Bazley's bounds for two anyons with statistics parameter 2/5 in a trap, with van der Waals repulsion

Two anyons in a plane gain the phase exp(iπα), α = 2/5, on exchange, and their wavefunction vanishes at contact. They have H = ½(p₁² + p₂² + r₁² + r₂²) + V in oscillator units, with V = 50/r⁶ at distance r. E is the lowest level with relative angular momentum α and an unexcited centre of mass.

Bounds are rounded outwards (lower ones down, upper ones up). Gaps come from the printed numbers.

Write the state as f(r) times the free r^(2/5) exp(−r²/4). On f, H = 12/5 + K + V, and means ⟨…⟩ have the weight r^(9/5) exp(−r²/2). Here Krᵏ = k rᵏ − k(k + 4/5) rᵏ⁻², so Kr² = −28/5 + 2r². ⟨Krᵏ⟩ = 0 gives ⟨r²⟩ = 14/5, ⟨r⁴⟩ = 336/25, ⟨r⁶⟩ = 11424/125, ⟨r⁸⟩ = 502656/625 and ⟨r¹⁰⟩ = 27143424/3125.

K has eigenfunctions f₀ = 1 and f₁ = 1 − (5/14)r², at 0 and 2, and ⟨f₁²⟩ = ⟨1 − (5/7)r² + (25/196)r⁴⟩ = 1 − 2 + 12/7 = 5/7. If P projects on the first n, Schwarz's inequality gives Bazley's V ≥ P(PV⁻¹P)⁻¹P. K plus this smaller operator is an n × n matrix with all other levels untouched, so its levels are lower bounds. V⁻¹ = r⁶/50 needs
⟨f₀|r⁶|f₀⟩ = ⟨r⁶⟩ = 11424/125
⟨f₀|r⁶|f₁⟩ = ⟨r⁶ − (5/14)r⁸⟩ = 11424/125 − 35904/125 = −4896/25
⟨f₁|r⁶|f₁⟩ = ⟨r⁶ − (5/7)r⁸ + (25/196)r¹⁰⟩ = 11424/125 − 71808/125 + 969408/875 = 109344/175.
Normalized, V⁻¹ ≈ [[1.828, −4.634], [−4.634, 17.50]], which is inverted before rounding.
n = 1 gives the level 50/(11424/125) ≈ 0.547 < 2, so E − 12/5 ≥ 0.547.
For n = 2, inverting and adding K gives [[1.6661, 0.4414], [0.4414, 2.1741]], with lowest eigenvalue 1.9201 − √(0.254² + 0.4414²) ≈ 1.411 < 4, so E − 12/5 ≥ 1.410.

Against the weight's r^(9/5), ⟨r⁻⁶⟩ diverges, so first-order theory gives no upper bound. Here are the bounds on E − 12/5, with gaps relative to V's shift of this level, about 1.68.
n | lower | below the final upper bound
1 | 0.547 | 67%
2 | 1.410 | 16%
4 | 1.593 | 4.9%
8 | 1.628 | 2.8%
16 | 1.6734 | 0.15%
32 | 1.67518 | 0.040%
The last step divides the gap by 0.15/0.040 ≈ 3.8. Inner projections and Rayleigh–Ritz on 24 powers of r, odd ones included and the trial ones starting at r² (0.23 s), give 1.675822 ≤ E − 12/5 ≤ 1.675844. Altogether 4.075822 ≤ E ≤ 4.075844.